Random springs in a harmonic dice lattice: the zero-point energy

Atoms of mass 1 on the infinite dice lattice (a triangular array of A sites, with a B site in every triangle joined to its corners) have one displacement x each. An A site (1/3 of all) has 6 neighbours, and a B site has 3 neighbours. A bond costs ½K(x_i − x_j)², with K = 1. Independently, with probability 1/3, each bond has its stiffness multiplied by 3.
Bound the quantum ground-state energy per atom, e, with ħ = 1.

Bounds and ranges, including those in percent, are rounded outwards (lower ends down, upper ends up). Gaps and other percentages come from the printed bounds.

Let ξ = 1 or 3 be the factor on a bond's stiffness, so that ξ_k = ⟨ξᵏ⟩ = 5/3, 11/3, 29/3, 83/3, 245/3. With D the force-constant matrix in mass-weighted coordinates, e = ½ tr √D per atom. This is 0.94802 to 0.94805 if every ξ = 1, and 1.64202 to 1.64208 if every ξ = 3. It is jointly concave in the ξ's and, as a trace norm, jointly convex in their square roots. By Jensen's inequality, the uniform crystal with ξ = 5/3 gives e ≤ 1.2240, and that with ξ = 1.547 ≤ ⟨√ξ⟩² gives e ≥ 1.1791. The latter is also the energy of two pure domains, up to rounding.

At most μ₀ = 1 mode per atom can have ω > 0. The moments μ_k = tr Dᵏ per atom are sums over closed walks on the springs. Staying on one has the weight K(1/m_i + 1/m_j), and stepping to another at the same atom ±K/m. Using one bond j times brings a factor ξ_j:
μ₁ = 4ξ₁ = 20/3
μ₂ = 8ξ₂ + 14ξ₁² = 614/9
μ₃ = 16ξ₃ + 84ξ₁ξ₂ + 44ξ₁³ = 23536/27
μ₄ = 32ξ₄ + 224ξ₁ξ₃ + 126ξ₂² + 520ξ₁²ξ₂ + 128ξ₁⁴ = 1010246/81
μ₅ = 64ξ₅ + 560ξ₁ξ₄ + 700ξ₂ξ₃ + 1720ξ₁²ξ₃ + 1940ξ₁ξ₂² + 2380ξ₁³ξ₂ + 340ξ₁⁵ = 46240280/243

Now 2e sums ω over the modes, and μ_k sums ω²ᵏ. By Hölder's inequality, e ≤ ½√(μ₀μ₁) ≤ 1.2910 and e ≥ ½√(μ₁³/μ₂) ≥ 1.0420. Polynomials that are nonnegative for ω ≥ 0 and have no odd power beyond ω, summed over the modes, do better:
(ω − 2)²(ω − 4)²(ω² + 12ω + 44) = ω⁶ − 48ω⁴ + 1200ω² − 3456ω + 2816 ≥ 0, so 6912e ≤ 2816μ₀ + 1200μ₁ − 48μ₂ + μ₃, or e ≤ 1.2172.
ω(ω − 2)²(ω − 4)²(11ω³ + 132ω² + 556ω + 864) = 11ω⁸ − 456ω⁶ + 6576ω⁴ − 47360ω² + 55296ω ≥ 0, so 110592e ≥ 47360μ₁ − 6576μ₂ + 456μ₃ − 11μ₄, or e ≥ 1.1520.

Such polynomials with n double roots need the moments up to μ_2n, and the best roots are Gauss nodes. The moments are exact, from an expansion in the fluctuations of ξ with the listed number of terms.
n | μ_2n/μ_(2n−1) | terms | e ≥ | e ≤ | gap/upper bound | seconds from n − 1 to n
2 | 14.3 | 272 | 1.161 | 1.216 | 4.5% | 0.003
3 | 15.9 | 2165 | 1.1858 | 1.2072 | 1.8% | 0.008
4 | 16.9 | 16463 | 1.1933 | 1.2042 | 0.91% | 0.05
5 | 17.6 | 121031 | 1.1967 | 1.2030 | 0.52% | 0.5
6 | 18.2 | 870921 | 1.1983 | 1.2024 | 0.34% | 4
In all, 1.1983 ≤ e ≤ 1.2024.

The random mixture lies 1.6% to 2.0% above two pure domains. At other probabilities, with n = 5:
probability | μ₁ | μ₂ | e ≥ | e ≤ | excess over domains
0.1 | 4.8 | 34.56 | 1.0219 | 1.0277 | 0.4% to 1.1%
0.25 | 6 | 55.5 | 1.1354 | 1.1418 | 1.2% to 1.9%
0.5 | 8 | 96 | 1.3153 | 1.3213 | 1.5% to 2.1%
0.75 | 10 | 143.5 | 1.4828 | 1.4882 | 0.9% to 1.4%
0.9 | 11.2 | 175.36 | 1.5777 | 1.5826 | 0.3% to 0.7%